A lower bound worked in full for HSeO, (3e, 3o)

The model geometry is Cs, with these bond lengths in Å: Se–O 1.67; Se–H 1.50. Angle: H–Se–O 102°. H is the Coulomb Hamiltonian of 3 electrons in the 3 natural orbitals of a ²A″ CASSCF/cc-pVDZ solution, with 20 inner orbitals (15 a′, 5 a″) kept full.

Orbitals (Cs labels; main atomic weights):
1 (a′): σ(Se–O); O 2p 63%, Se 4p 32%
2 (a″): π*(Se–O); O 2p 83%, Se 4p 16%
3 (a′): σ*(Se–O); Se 4p 50%, O 2p 25%, non-valence 10%

With E_pq = Σ_σ a†_pσ a_qσ, and leaving out the constant energy of the nuclei and inner orbitals, H = Σ h_pq E_pq + ½ Σ (pq|rs)(E_pq E_rs − δ_qr E_ps). The integrals below, rounded to whole millihartrees (mEh), define this finite model, whose lower bounds say nothing about the continuum. Those not related to them by permutation symmetry are zero.
h₁₁ = −1907, h₂₂ = −1626, h₃₃ = −1120, h₁₃ = 321
(11|11) = 643, (22|22) = 657, (33|33) = 632, (11|22) = 559, (11|33) = 618, (22|33) = 547
(12|12) = 27, (13|13) = 183, (23|23) = 23
(11|13) = −149, (12|23) = −20, (13|22) = −181, (13|33) = −136

Enclose its lowest doublet energy E by a trial state and a certificate short enough to check.

Energy bounds are rounded outwards (lower ones down, upper ones up), and floors on eigenvalues and the certificate's constant are rounded down. Gaps come from the printed energies.

The determinant Φ with occupations |210⟩ has E₀ = 2h₁₁ + h₂₂ + (11|11) + 2(11|22) − (12|12) = −3706. These orthogonal functions have its spin:
E₃₁²Φ/2, with coupling to Φ (13|13) = 183, lies −2h₁₁ + 2h₃₃ − (11|11) + (33|33) − 2(11|22) + 2(22|33) + (12|12) − (23|23) = 1543 above it
E₃₂E₂₁Φ, with squared norm 2 and coupling to Φ h₁₃ + (11|13) + (12|23) + (13|22) = −29
On Φ and these, H − E₀ has the lower triangle [0; 183, 1543; −29, 44, 1390]. The coefficients 1, −0.12, 0.02 give E ≤ −3706 − 22.516/1.0152 ≤ −3728.17. Full CI, which is numerically exact, gives E ≤ −3728.559, so the correlation energy E₀ − E is 22.559 mEh.

On 3 electrons, H is a sum over pairs of K = (h + h′)/2 + v, where h and h′ act on the pair's two electrons and v is their repulsion. A doublet has on average 1.5 singlet and 1.5 triplet pairs. Each costs at least K's lowest eigenvalue for its spin (the D condition). The normalized pair 11 has 2×(−1907)/2 + 643 = −1264.0, and 12 has (−1907 − 1626)/2 + 559 ± 27. Here are K's blocks, as rounded lower triangles, each with a floor on its eigenvalues that was proved by exact elimination.
Singlet 11, 13, 22, 33: [−1264.0; 16.3, −712.5; 27.0, −28.3, −969.0; 183.0, 34.6, 23.0, −488.0] ≥ −1306.6
Singlet 12, 23: [−1180.5; −40.5, −803.0] ≥ −1184.8
Triplet 12, 23: [−1234.5; 0.5, −849.0] ≥ −1234.6
Triplet 13: −1078.5
So E ≥ −1.5×1306.6 − 1.5×1234.6 = −3811.8, a gap of 369% of the correlation energy.

Holes give the Q condition. The full shell has the Fock elements F₁₁ = −1907 + 643 + 2×559 − 27 + 2×618 − 183 = 880, F₂₂ = −1626 + 657 + 2×559 − 27 + 2×547 − 23 = 1193, F₃₃ = −1120 + 632 + 2×618 − 183 + 2×547 − 23 = 1636 and F₁₃ = −306, and the energy tr(h + F) = −944. Its 3 holes have −F for h and the same repulsion, and form 1.5 singlet and 1.5 triplet pairs.
Singlet 11, 13, 22, 33: [−237.0; 5.7, −457.0; 27.0, −28.3, −536.0; 183.0, 24.0, 23.0, −1004.0] ≥ −1046.9
Singlet 12, 23: [−450.5; −48.0, −844.5] ≥ −850.3
Triplet 12, 23: [−504.5; 8.0, −890.5] ≥ −890.7
Triplet 13: −823.0
So E ≥ −944 − 1.5×1046.9 − 1.5×890.7 = −3850.4, a gap of 540%.

Subtracting squares first does better. Let γ_pq = ⟨E_pq⟩ and Γ_pq,rs = Σ_στ ⟨a†_pσ a†_qτ a_sτ a_rσ⟩ = Γ_qp,sr = Γ_rs,pq in a real state, so that ⟨H⟩ = Σ h_pq γ_pq + ½ Σ (pr|qs) Γ_pq,rs. ‖B‖² is ⟨B†B⟩ summed over any spin components, P†_pq = a†_p↑a†_q↓ + a†_q↑a†_p↓ (one term if p = q), and σ_pq = a†_p σ a_q with Pauli's matrices.
s₁ = ‖P†₁₃ + 0.08P†₁₁‖² = 2.0064 − 1.0064γ₁₁ − γ₃₃ − 0.16γ₁₃ + 0.0032Γ₁₁,₁₁ + Γ₁₃,₁₃ + Γ₁₃,₃₁ + 0.16Γ₁₁,₁₃
s₂ = ‖σ₁₃ − 0.12σ₃₁ + 0.04σ₂₂‖² = 0.0432γ₁₁ + 0.0048γ₂₂ + 3γ₃₃ − 2.0288Γ₁₃,₁₃ − 1.0144Γ₁₃,₃₁ − 0.0048Γ₂₂,₂₂ + 0.72Γ₁₁,₃₃ − 0.1408Γ₁₂,₂₃ − 0.0704Γ₁₂,₃₂
s₃ = ‖P†₂₂ + 0.26P†₁₁‖² = 1.0676 − 0.0676γ₁₁ − γ₂₂ + 0.0338Γ₁₁,₁₁ + 0.5Γ₂₂,₂₂ + 0.26Γ₁₁,₂₂

In ⟨H⟩ − 273.1s₁ − 245.6s₂ − 89.5s₃, these coefficients change:
constant: −2.0064×273.1 − 1.0676×89.5 ≥ −643.5
γ₁₁: −1907 + 1.0064×273.1 − 0.0432×245.6 + 0.0676×89.5 ≈ −1636.71
γ₂₂: −1626 − 0.0048×245.6 + 89.5 ≈ −1537.68
γ₃₃: −1120 + 273.1 − 3×245.6 = −1583.7
γ₁₃: 642 + 0.16×273.1 ≈ 685.7
Γ₁₁,₁₁: 321.5 − 0.0032×273.1 − 0.0338×89.5 ≈ 317.6
Γ₁₃,₁₃: 618 − 273.1 + 2.0288×245.6 ≈ 843.17
Γ₁₃,₃₁: 183 − 273.1 + 1.0144×245.6 ≈ 159.04
Γ₂₂,₂₂: 328.5 + 0.0048×245.6 − 0.5×89.5 ≈ 284.93
Γ₁₁,₁₃: −298 − 0.16×273.1 ≈ −341.7
Γ₁₁,₂₂: 27 − 0.26×89.5 = 3.73
Γ₁₁,₃₃: 183 − 0.72×245.6 ≈ 6.17
Γ₁₂,₂₃: −40 + 0.1408×245.6 ≈ −5.42
Γ₁₂,₃₂: −362 + 0.0704×245.6 ≈ −344.71
Sharing each, unrounded, among its equal moments gives new integrals, and a new K.
Singlet 11, 13, 22, 33: [−1001.51; 0.81, −608.00; 3.73, −28.28, −967.82; 6.17, 50.10, 23.00, −951.70] ≥ −1002.35
Singlet 12, 23: [−1001.20; −3.64, −990.69] ≥ −1002.34
Triplet 12, 23: [−1055.20; −1.78, −1036.69] ≥ −1055.37
Triplet 13: at least −926.07
So E ≥ −643.5 − 1.5×1002.35 − 1.5×1055.37 = −3730.08, a gap of 6.7%, and with the short trial state −3730.08 ≤ E ≤ −3728.17.

What each square buys, with the weights optimized afresh each time:
square | E ≥ with those up to it | E ≥ with all but it
s₁ | −3754.1 | −3780.7
s₂ | −3735.4 | −3753.0
s₃ | −3730.1 | −3735.4

A semidefinite program over all squares of aa, a†a† and a†a (DQG) certifies −3728.898 (a gap of 1.5%, in 0.01 s). Adding T1 and T2′, the sums of two squares of cubic operators whose three-electron terms cancel, gives −3728.560 (exact but for rounding).